Raising a lower bound one Pauli string at a time: one empty orbital and three lone pairs of NeF⁺ at 1.90 Å

NeF⁺, with its nuclei 1.90 Å apart along z. We keep 6 electrons in 4 localized RHF/cc-pVTZ orbitals, and freeze the other 12. Filled in the mean field: 1 = px(F), 2 = py(F), 3 = pz(Ne). Empty: 4 = pz(F).

With 3 up and 3 down electrons there are 16 determinants, which fit in 4 qubits. Qubits 1 and 2 say which orbital has no up electron, as 00, 10, 01 or 11 for orbitals 1 to 4, and qubits 3 and 4 say which has no down electron. In Pauli strings, with rounded coefficients in millihartree and without its constant or any very small terms, H is defined as the average of this sum and its image under the exchange of qubits 1 ↔ 3 and 2 ↔ 4:
−65 X1 + 264 Z1 − 253 Z2 + 65 X1Z2 − 264 Z1Z2 + 34 X1X3 − 72 X1Z3 + 77 Z1Z3 + 80 X1Z4 − 140 Z1Z4 + 12 X2X4 + 112 Z2Z4 − 18 X1Z2X3 + 72 X1Z2Z3 + 72 Z1Z2X3 − 103 Z1Z2Z3 + 11 X1X2X4 − 80 X1Z2Z4 − 21 Z1X2X4 + 140 Z1Z2Z4 + 12 X1X2X3X4 − 21 Y1Y2X3X4 + 34 X1Z2X3Z4 − 72 X1Z2Z3Z4 + 12 Y1Y2Y3Y4 − 11 Y1Y2Z3X4 + 12 Z1X2Z3X4 + 77 Z1Z2Z3Z4

E₀ is the lowest eigenvalue of this H. Its energy is linear in the moments, the expectation values of Pauli strings. As H is real, we can take the state to be real, so that strings with an odd number of Y's have moment zero. We also average the state over the exchange, so that a string and its image have the same moment. Minimizing ⟨H⟩ over all values of the moments that meet a chosen set of necessary conditions is a semidefinite program, and gives a lower bound (the moment or sum-of-squares hierarchy, or bootstrap).

The conditions that we impose are:
- Box bounds: every moment is within ±1.
- The square O†O has ⟨O†O⟩ ≥ 0 for every real combination O of the operators in a chosen basis, so that their moment matrix ⟨A†B⟩ is positive semidefinite. The basis can hold 1 and any string, times i if it has an odd number of Y's. Products follow from X² = Y² = Z² = 1, XY = iZ, YZ = iX and ZX = iY. A moment enters the program when it first appears in H or in a condition, so a larger basis can bring new unknowns. So we test a candidate on the known part of its matrix, leaving out the operators whose products with it are new moments.

This H is small enough to diagonalize, so we do that first. To make a trial state, we take the main kets of the exact lowest state, and optimize and round their amplitudes. This trial state, which we don't normalize, gives an upper bound. Its kets give the qubits in order, with Z = 1 on 0 and Z = −1 on 1.
ψ = 10|1100⟩ − 10|0011⟩
Its energy is U ≈ −281.000, and its correlation energy, counted from its first ket, is 45. By the gap we mean U minus the lower bound, and by a gain or loss a rise or fall of the lower bound. We also use E₀ to judge our progress and decide when to stop.

We start with these operators in the basis:
Basis: 1, X1, iY1, Z1, X2, iY2, Z2, X3, iY3, Z3, X4, iY4, Z4, X1X3, iX1Y3, X1Z3, iY1X3, Y1Y3, iY1Z3, Z1X3, iZ1Y3, Z1Z3, X2X4, iX2Y4, X2Z4, iY2X4, Y2Y4, iY2Z4, Z2X4, iZ2Y4, Z2Z4
The bound is then −454.0.

At each step we look for single operators or small groups that would rule out the current minimizer, and shortlist them, mainly by cheap estimates that use ψ. We try each candidate by solving again, and keep the one that raises the bound most per operator. Those that we show or work through are picked afterwards: the winner, and a sample that favours large gains and violations. Choices are made before rounding, and ties or very near ties are broken arbitrarily. Gains, losses and computed bounds follow from the rounded gaps, so a very small gain or loss shows as zero. Moments, matrix entries, weights and other diagnostics are each rounded from unrounded values, so they can disagree in the last digits, or show as zero when small. Numbers are computed in floating point unless they are called proved. Proved bounds are rounded outwards, and the windows between them come from the printed numbers, as do percentages. By the minimizer we mean the optimal moments, taken near their analytic centre if they aren't unique.

The dual solution is a certificate: it writes ⟨H⟩ as the bound plus nonnegative terms, such as weighted squares. A term's slack is its value in ψ, so the slacks add up to the gap and show where the bound, or ψ, falls short. In a tight certificate, an operator's square can therefore have a large weight only if the operator nearly annihilates ψ. A certificate's split into squares isn't unique, so squares that we quote in different places can come from different splits.

Step 1. The gap is 173.0. We try 50 candidates, and show 10.
Terms with most slack, taking at most one from each block: the square of Z2Z4 + 0.8 Z1Z3 + 0.54 Z1 + 0.54 Z3 + … with weight 46 has 148.
(a) The minimizer has ⟨Z1Z2Z3Z4⟩ = −0.62 (1.00 in ψ) and ⟨Z1Z2⟩ = 0.91. For O = Z4 − 0.9 Z3 − 0.9 Z1Z2Z4,
⟨O†O⟩ = 2.62 − 3.6⟨Z1Z2⟩ + 1.62⟨Z1Z2Z3Z4⟩ = 2.62 − 3.28 − 1.00 = −1.66, against 0.64 in ψ.
Adding Z1Z2Z4 gains 82.3.
(b) For O = Z1Z4 − 0.9 Z1Z3 − 0.9 Z2Z4,
⟨O†O⟩ = 2.62 − 3.6⟨Z1Z2⟩ + 1.62⟨Z1Z2Z3Z4⟩ = 2.62 − 3.28 − 1.00 = −1.66, against 0.64 in ψ.
Adding Z1Z4 gains 103.0.
Gains from other candidates: Z1Z2 → 16.2; Z2Z3 → 103.0; Z1Z3X4 and Z2Z3X4 → 30.4; X2Y3Y4 → 7.9; Z2Z3Z4 → 82.3; X1Y2X3Y4 → 11.3; iX1Z2Y3Z4 → 13.0; iZ1X2Z3Y4 → 10.1.
We keep Z1Z4. To see why Z1Z4 and Z2Z4 go together, note that Z1Z4|1100⟩ = Z2Z4|1100⟩. So this ket of ψ is annihilated by Z1Z4 − Z2Z4. Its square averages to 0 in ψ, against 1.0 for Z1Z4 alone. The new certificate has Z1Z4 in the square of Z1Z4 − 0.97 Z2Z4 − 0.62 Z1Z3 − 0.62 + …, with weight 63.

In tables, O combines the new operators, and perhaps some already in the basis, so that its square has a negative average at the minimizer.

Step 2. The gap is 70.0. We try 50 candidates, and show 9.
Terms with most slack: the square of Z2Z4 − Z1Z4 + 0.61 Z1Z3 + 0.61 + … with weight 60 has 54.
The off-diagonal moments that lower the minimizer's energy most, relative to ψ, are ⟨X1Z4⟩ = −0.34 (0.00 in ψ; coefficient 80 in ⟨H⟩, counting every term with this moment), ⟨X1Z2Z4⟩ = 0.30 (0.00 in ψ; coefficient −80 in ⟨H⟩) and ⟨Z1Z2X3⟩ = −0.33 (0.00 in ψ; coefficient 72 in ⟨H⟩).
The minimizer has ⟨Y1Y2Z3X4⟩ = 0.52 (0.00 in ψ; coefficient −11 in ⟨H⟩), ⟨X1Z2⟩ = 0.26 (0.00 in ψ; coefficient 65 in ⟨H⟩), ⟨Z1Z2⟩ = 0.46, ⟨X1X2Z3X4⟩ = 0.18, ⟨X1Z2Z3Z4⟩ = 0.15 and ⟨Y1Y2Y3Y4⟩ = −0.71. For O = X1Y2Z3Y4 + 0.8 Z1X3 − 0.8 Z1Z4 + 0.4 Z2Z4,
⟨O†O⟩ = 2.44 + 1.6⟨Y1Y2Y3Y4⟩ − 1.6⟨Y1Y2Z3X4⟩ − 0.8⟨X1X2Z3X4⟩ − 1.28⟨X1Z2⟩ + 0.64⟨X1Z2Z3Z4⟩ − 0.64⟨Z1Z2⟩ = 2.44 (diagonal) − 2.64 (cross terms) = −0.20, against 0.20 in ψ.
Adding X1Y2Z3Y4 gains 8.1.
Other candidates:
add | O | ⟨O†O⟩ | in ψ | gain
Z1Z2 | Z1Z2 + 0.9 X3 + 0.9 Z1X3 + 0.8 Z2 − 0.5 Z2Z4 − 0.4 | −0.37 | 3.5 | 21.4
X3Z4 | iX2Y4 − 0.9 iX1Y3 + 0.7 X3Z4 − 0.6 iZ1Y3 + 0.4 Z4 + 0.4 X1X3 | −0.38 | 1.2 | 9.8
Z1Z2X3 | Z1Z4 − 0.8 Z1Z3 − 0.8 Z2Z4 − 0.8 Z1Z2X3 − 0.7 Z1 − 0.8 | −0.14 | 1.2 | 15.8
X1Y2Y4 | iZ1Y3 + 0.9 X1Y2Y4 − 0.8 iX2Y4 + 0.5 Z1Z4 − 0.4 Z1X3 | −0.53 | 1.1 | 8.4
Z1Z2Z4 | Z4 + 0.9 Z2 − 0.9 Z1Z2Z4 − 0.6 Z1 − 0.6 Z3 + 0.4 Z1X3 | −0.18 | 0.80 | 31.2
Z2Z3Z4 | Z2 + 0.9 Z4 − 0.9 Z2Z3Z4 − 0.6 Z1 − 0.6 Z3 + 0.4 X1Z3 | −0.18 | 0.80 | 19.1
iY1Z2X3Z4 | iX2Y4 − 0.8 iY1Z2X3Z4 − 0.6 iX1Y3 − 0.6 iZ1Y3 + 0.4 Z1X3 | −0.42 | 0.68 | 5.5
iZ1Y2Z3X4 | iX1Y3 − 0.9 iX2Y4 − 0.9 iZ1Y2Z3X4 + 0.5 X1 + 0.5 iZ1Y3 | −0.28 | 1.1 | 4.2
We keep Z1Z2Z4. Note that Z1Z2Z4|1100⟩ = Z4|1100⟩. So this ket of ψ is annihilated by Z1Z2Z4 − Z4. Its square averages to 0 in ψ, against 1.0 for Z1Z2Z4 alone. The new certificate has Z1Z2Z4 in the square of Z4 − 0.76 Z1Z2Z4 − 0.65 Z2Z4 + 0.64 Z1Z4 + …, with weight 47.

Step 3. The gap is 38.8. We try 50 candidates, and show 9.
Terms with most slack: the square of Z4 + 0.69 Z1Z4 − 0.69 Z2Z4 − 0.65 Z1Z2Z4 + … with weight 56 has 30.
Off the diagonal, the energy is lowered most by ⟨X1Z4⟩ = −0.30 (0.00 in ψ; coefficient 80 in ⟨H⟩), ⟨Z1Z2X3⟩ = −0.31 (0.00 in ψ; coefficient 72 in ⟨H⟩), ⟨X1Z2Z4⟩ = 0.27 (0.00 in ψ; coefficient −80 in ⟨H⟩) and ⟨X1Z2X3Z4⟩ = −0.41 (0.00 in ψ; coefficient 34 in ⟨H⟩).
The minimizer has ⟨Y1Y2Z3X4⟩ = 0.64 (0.00 in ψ; coefficient −11 in ⟨H⟩), ⟨X1Z2X3Z4⟩ = −0.41 (0.00 in ψ; coefficient 34 in ⟨H⟩), ⟨X1Z2⟩ = 0.25, ⟨Y1Y2Y3Y4⟩ = −0.78 and ⟨Z1X2Z3X4⟩ = −0.33. For O = iX1Y2Z3X4 + 0.9 Z1 − 0.8 Z1X3Z4 − 0.8 X2Y3Y4,
⟨O†O⟩ = 3.09 − 3.24⟨Y1Y2Z3X4⟩ + 1.6⟨Y1Y2Y3Y4⟩ + 1.6⟨X1Z2X3Z4⟩ − 1.44⟨X1Z2⟩ + 1.28⟨Z1X2Z3X4⟩ = 3.09 − 2.07 − 1.25 − 0.66 − 0.36 − 0.42 = −1.67, against 1.5 in ψ.
Adding Z1X3Z4, X2Y3Y4 and iX1Y2Z3X4 gains 20.0, and separately they gain 13.7, 4.7 and 2.2.
Other candidates:
add | O | ⟨O†O⟩ | in ψ | gain
Z1Z2X3 | Z1 − X3 − 0.9 Z2 + 0.9 Z1Z2X3 − 0.4 iX1Y3 − 0.4 iY1Z3 | −0.23 | 0.34 | 15.7
X1X3Z4 | Z2 + X1X3Z4 + 0.9 X3 − 0.8 Z1 + 0.8 iX1Y3 − 0.4 iZ1Y3 | −0.43 | 0.33 | 10.8
iZ1Y3Z4 | iZ1Y3Z4 − 0.9 X2X4 + 0.6 Z1X3 − 0.6 Z1Z3 − 0.5 Y1Y3 − 0.6 | −0.64 | 0.32 | 12.6
iX1X2X3Y4 | iY1Z3 − iX1X2X3Y4 − 0.8 iY2X4 − 0.5 Z1Z2Z4 | −0.68 | 1.9 | 5.1
iX1X2Z3Y4 | iX1X2Z3Y4 + 0.8 iY1X3 + 0.8 Z1Z2Z4 − 0.5 X3 | −0.64 | 1.5 | 7.2
iY1Z2X3Z4 | iX2Y4 − 0.9 iZ1Y3 − 0.6 iY1Z2X3Z4 + 0.4 X3 − 0.4 iX1Y3 + 0.3 Z1X3 | −0.12 | 0.34 | 7.7
iZ1Y2Y3Y4 | iZ1Y2Y3Y4 − 0.9 Z2 + 0.8 X1 + 0.4 Z1 | −0.55 | 0.29 | 8.6
Z1Z2X3Z4 | Z1Z4 + 0.7 iY1 + 0.7 Z1Z2X3Z4 − 0.6 Z2Z4 − 0.5 Z1Z3 + 0.4 Z4 | −0.12 | 1.1 | 18.5
We keep Z1Z2X3Z4. Note that Z1Z2X3Z4|1100⟩ = −Z1X3|1100⟩. So this ket of ψ is annihilated by Z1Z2X3Z4 + Z1X3. Its square averages to 0 in ψ, against 1.0 for Z1Z2X3Z4 alone. The new certificate has Z1Z2X3Z4 in the square of Z4 + 0.98 Z1Z4 − 0.75 Z2Z4 + 0.46 Z1Z2X3Z4 + …, with weight 39, and its cross terms with Z1Z2X3Z4 supply 35 of the coefficient 80 of ⟨X1Z4⟩ in ⟨H⟩.

Step 4. The gap is 20.28. We try 50 candidates, and show 5.
Off the diagonal, the energy is lowered most by ⟨Z1Z2X3⟩ = −0.17 (0.00 in ψ; coefficient 72 in ⟨H⟩), ⟨X1Z2Z4⟩ = 0.15 (0.00 in ψ; coefficient −80 in ⟨H⟩), ⟨X1Z2X3Z4⟩ = −0.34 (0.00 in ψ; coefficient 34 in ⟨H⟩) and ⟨X1X3⟩ = −0.23 (0.00 in ψ; coefficient 34 in ⟨H⟩).
The minimizer has ⟨Z1Z2Z3Z4⟩ = 0.058 (1.00 in ψ) and ⟨Z1Z2⟩ = 0.559. For O = Z3 − Z4 − Z1Z2Z3 + Z1Z2Z4,
⟨O†O⟩ = 4 − 8⟨Z1Z2⟩ + 4⟨Z1Z2Z3Z4⟩ = 4.00 − 4.47 + 0.23 = −0.24, against 0 in ψ.
Adding Z1Z2Z3 gains 7.03.
Other candidates:
add | O | ⟨O†O⟩ | in ψ | gain
Z1Z3Z4 | (no short one found with round coefficients and a sizeable violation) | – | – | 10.15
X1Y2X3Y4 | X1Y2X3Y4 − 0.8 Z1Z3 + 0.6 Y2Y4 − 0.5 X2X4 − 0.5 Z2Z4 + 0.4 Y1Y3 | −0.30 | 0.18 | 2.27
X1Y2Z3Y4 | X1Y2Z3Y4 − 0.9 Z1Z4 + 0.8 Z1X3 + 0.5 Z2Z4 + 0.4 X1Z3 + 0.4 Z1Z3 | −0.12 | 0.20 | 2.30
Z1Z2Z3Z4 | Z1Z2Z3Z4 − 0.8 Y1Y3 − 0.8 Y2Y4 + 0.8 Z2Z4 − 0.6 Z1 − 0.6 Z3 | −0.64 | 0.040 | 5.39
We keep Z1Z3Z4. Note that Z1Z3Z4|1100⟩ = −Z4|1100⟩. So this ket of ψ is annihilated by Z1Z3Z4 + Z4. Its square averages to 0 in ψ, against 1.0 for Z1Z3Z4 alone. The new certificate has Z1Z3Z4 in the square of Z1Z4 + Z4 − 0.82 Z1 + 0.58 Z1Z3Z4 + …, with weight 29.

Step 5. The gap is 10.13. We try 49 candidates, and show 7.
Terms with most slack: the square of Z1Z4 + 0.99 Z4 − 0.78 Z1 − 0.74 Z1Z2Z4 + … with weight 37 has 6.5.
add | O | ⟨O†O⟩ | in ψ | gain
Y1Z2Y3, X1Y2Y4 | iX2Y4 − Y1Z2Y3 − X1Y2Y4 − 0.8 iZ1Y3 + 0.8 Z1Z3Z4 | −1.2 | 0.68 | 4.18
X1Y2Y4 | iZ1Y3 − iX2Y4 + X1Y2Y4 − Z1Z3Z4 + 0.5 Z1 + 0.5 iX1Y3 | −0.37 | 0.50 | 2.46
X2Y3Y4 | Z1 − 0.7 X2Y3Y4 − 0.6 Z1Z3Z4 − 0.5 Z2 + 0.4 X1 − 0.3 Z2Z4 | −0.051 | 0.19 | 1.70
iY2Y3Y4 | iY2Y3Y4 + 0.9 iY1 + 0.6 Z1Z2X3Z4 + 0.4 Z2 + 0.4 iY3 + 0.3 iY2X4 | −0.23 | 0.30 | 4.51
Z2Z3Z4 | Z1 − Z2 − Z1Z3Z4 + Z2Z3Z4 | −0.43 | 0 | 3.53
Y1X2Z3Y4 | Z2Z4 − Y1X2Z3Y4 + 0.7 X1X3 − 0.6 Z1X3 − 0.4 Z1Z4 + 0.4 | −0.31 | 0.69 | 2.69
iY1Z2X3Z4 | iX2Y4 + 0.6 Z1Z3Z4 − 0.6 iY1Z2X3Z4 − 0.5 iX1Y3 − 0.4 Z1 − 0.4 iZ1Y3 | −0.089 | 0.21 | 3.76
We keep iY2Y3Y4. Note that iY2Y3Y4|0011⟩ = iY1|1100⟩. These kets have amplitudes −10 and 10 in ψ, so they cancel in iY2Y3Y4 + iY1. Its square averages to 0 in ψ, against 1.0 for iY2Y3Y4 alone.

Step 6. The gap is 5.62. We try 50 candidates, and show 9.
Terms with most slack: the square of Z4 + 0.99 Z1Z4 − 0.81 Z1 − 0.76 Z2Z4 + … with weight 32 has 4.5.
The minimizer has ⟨Y1Y2Z3X4⟩ = 0.277 (0.00 in ψ; coefficient −11 in ⟨H⟩), ⟨Y1X2Z3Y4⟩ = 0.131 (0.00 in ψ; coefficient 0 in ⟨H⟩) and ⟨Z2Z4⟩ = −0.657. For O = iZ1Y3 − iX2Y4 − iY2X4 + iZ1Z2Y3Z4,
⟨O†O⟩ = 4 − 4⟨Y1Y2Z3X4⟩ − 4⟨Y1X2Z3Y4⟩ + 4⟨Z2Z4⟩ = 4.00 − 1.11 − 0.52 − 2.63 = −0.26, against 0 in ψ.
Adding iZ1Z2Y3Z4 gains 1.69.
Gains from other candidates: iY1Z4 → 1.38; iY1Z2X3, iX2Y3X4 and X1X2Z3X4 → 3.95; Z1Z2X3 → 2.68; Z1Z2Z3 → 3.36; Y2X3Y4 → 0.77; Z2Z3Z4 → 3.45; iY1Z2Z3Z4 → 2.11; Z1Y2Y3X4 → 1.44.
We keep Z2Z3Z4. The new certificate has Z2Z3Z4 in the square of Z2 − 0.98 Z1 − 0.81 Z2Z4 − 0.62 Z2Z3Z4 + …, with weight 23.

Step 7. The gap is 2.172. We try 50 candidates, and show 8.
Terms with most slack: the square of Z1Z4 − 0.79 Z2Z4 + 0.73 Z4 + 0.65 Z1Z3Z4 + … with weight 28 has 1.8.
add | O | ⟨O†O⟩ | in ψ | gain
Z2X3Z4 | (no short one found with round coefficients and a sizeable violation) | – | – | 1.894
X1X2X3X4 | X1X3 + X2X4 + X1X2X3X4 + 1 | −0.26 | 0 | 0.872
iX1X2Z3Y4, iX1Y2Z3X4, iY1Z2X3Z4 | iX1X2Z3Y4 + iX1Y2Z3X4 + 0.9 Z1 + 0.9 iY1X3 + 0.9 Z1Z2Z4 + 0.9 iY1Z2X3Z4 | −0.90 | 0 | 2.062
iY1X2Z3X4 | iZ1Y3 − 0.9 iY1 − 0.9 iY2Y3Y4 + 0.9 iY1X2Z3X4 − 0.6 iX2Y4 − 0.6 iY2X4 | −0.10 | 0.010 | 1.351
Y1Z2Y3Z4 | X2X4 + 0.5 X1X3 + 0.5 Z1Z3 − 0.5 Y1Z2Y3Z4 + 0.5 | −0.051 | 0 | 0.690
iY1Z2Z3Z4 | iX2Y4 − 0.9 iY1Z3 + 0.9 iY2X4 − 0.9 iY1Z2Z3Z4 − 0.3 iZ1Y3 | −0.17 | 0.10 | 1.613
iY1Z2Z3Z4, iZ1Z2Y3Z4 | iX2Y4 + iY2X4 − 0.9 iY1Z3 − 0.9 iZ1Y3 − 0.9 iY1Z2Z3Z4 − 0.9 iZ1Z2Y3Z4 | −0.90 | 0 | 2.079
iZ1Z2Y3Z4 | iY2X4 − 0.9 iZ1Y3 + 0.9 iX2Y4 − 0.9 iZ1Z2Y3Z4 − 0.3 iY1Z3 | −0.17 | 0.10 | 1.679
We keep Z2X3Z4.

Step 8. The gap is 0.278. We try 50 candidates, and show 4.
add | O | ⟨O†O⟩ | in ψ | gain
X1Z2Z4 | X1 + X3 + X1Z2Z4 + Z2X3Z4 + 0.4 Z2 + 0.4 Z4 | −0.015 | 0 | 0.199
X1X2Z3X4 | iY1 + iY2Y3Y4 − X1X2Z3X4 + Z1Z2X3Z4 | −0.079 | 0 | 0.198
X1Z2X3Z4 | X1X3 + X1Z2X3Z4 + 0.9 Z2Z4 + 0.4 X2X4 − 0.4 Y2Y4 + 0.9 | −0.015 | 0 | 0.203
Y1Z2Y3Z4 | (no short one found with round coefficients and a sizeable violation) | – | – | 0.204
We keep Y1Z2Y3Z4. The new certificate has Y1Z2Y3Z4 in the square of Z1Z4 − 0.86 Z1Z3 + 0.78 Z4 + 0.54 Y1Z2Y3Z4 − 0.45 X2X4 + …, with weight 13, and its cross terms with Y1Z2Y3Z4 supply 6.4 of the coefficient 12 of ⟨Y1Y2Y3Y4⟩ in ⟨H⟩.

With 8 operators added, the bound is −281.074 and the gap is 0.074. We stop here, because little is left to gain in this way.

Putting every allowed operator into the basis would leave a gap of 0.055.

The sum-of-squares certificate for the conditions that we chose, rounded to rational numbers and verified in exact arithmetic, proves E₀ ≥ −281.074. These are some of its main squares:
weight | operator | slack
30 | Z1Z4 + 0.85 Z4 − 0.74 Z2Z4 − 0.74 Z1Z2Z4 + … | 0.055
22 | Z2 − 0.8 Z1 + 0.6 iY2X4 − 0.53 Z2Z3Z4 + … | 0.007
3.7 | Z4 + 0.8 iX2Y4 − 0.62 Z3 − 0.61 iY3 + … | 0.005
2.2 | Z2Z4 + 0.96 Y1Z2Y3Z4 − 0.84 Z1Z3 − 0.8 iX1Y3 + … | 0.007

With the trial state, we have proved −281.074 ≤ E₀ ≤ −281.000, a window of 0.074, or 0.16% of ψ's correlation energy. Our earlier diagonalization gave E₀ ≈ −281.055, so the lower bound is off by 0.019 and the upper by 0.055.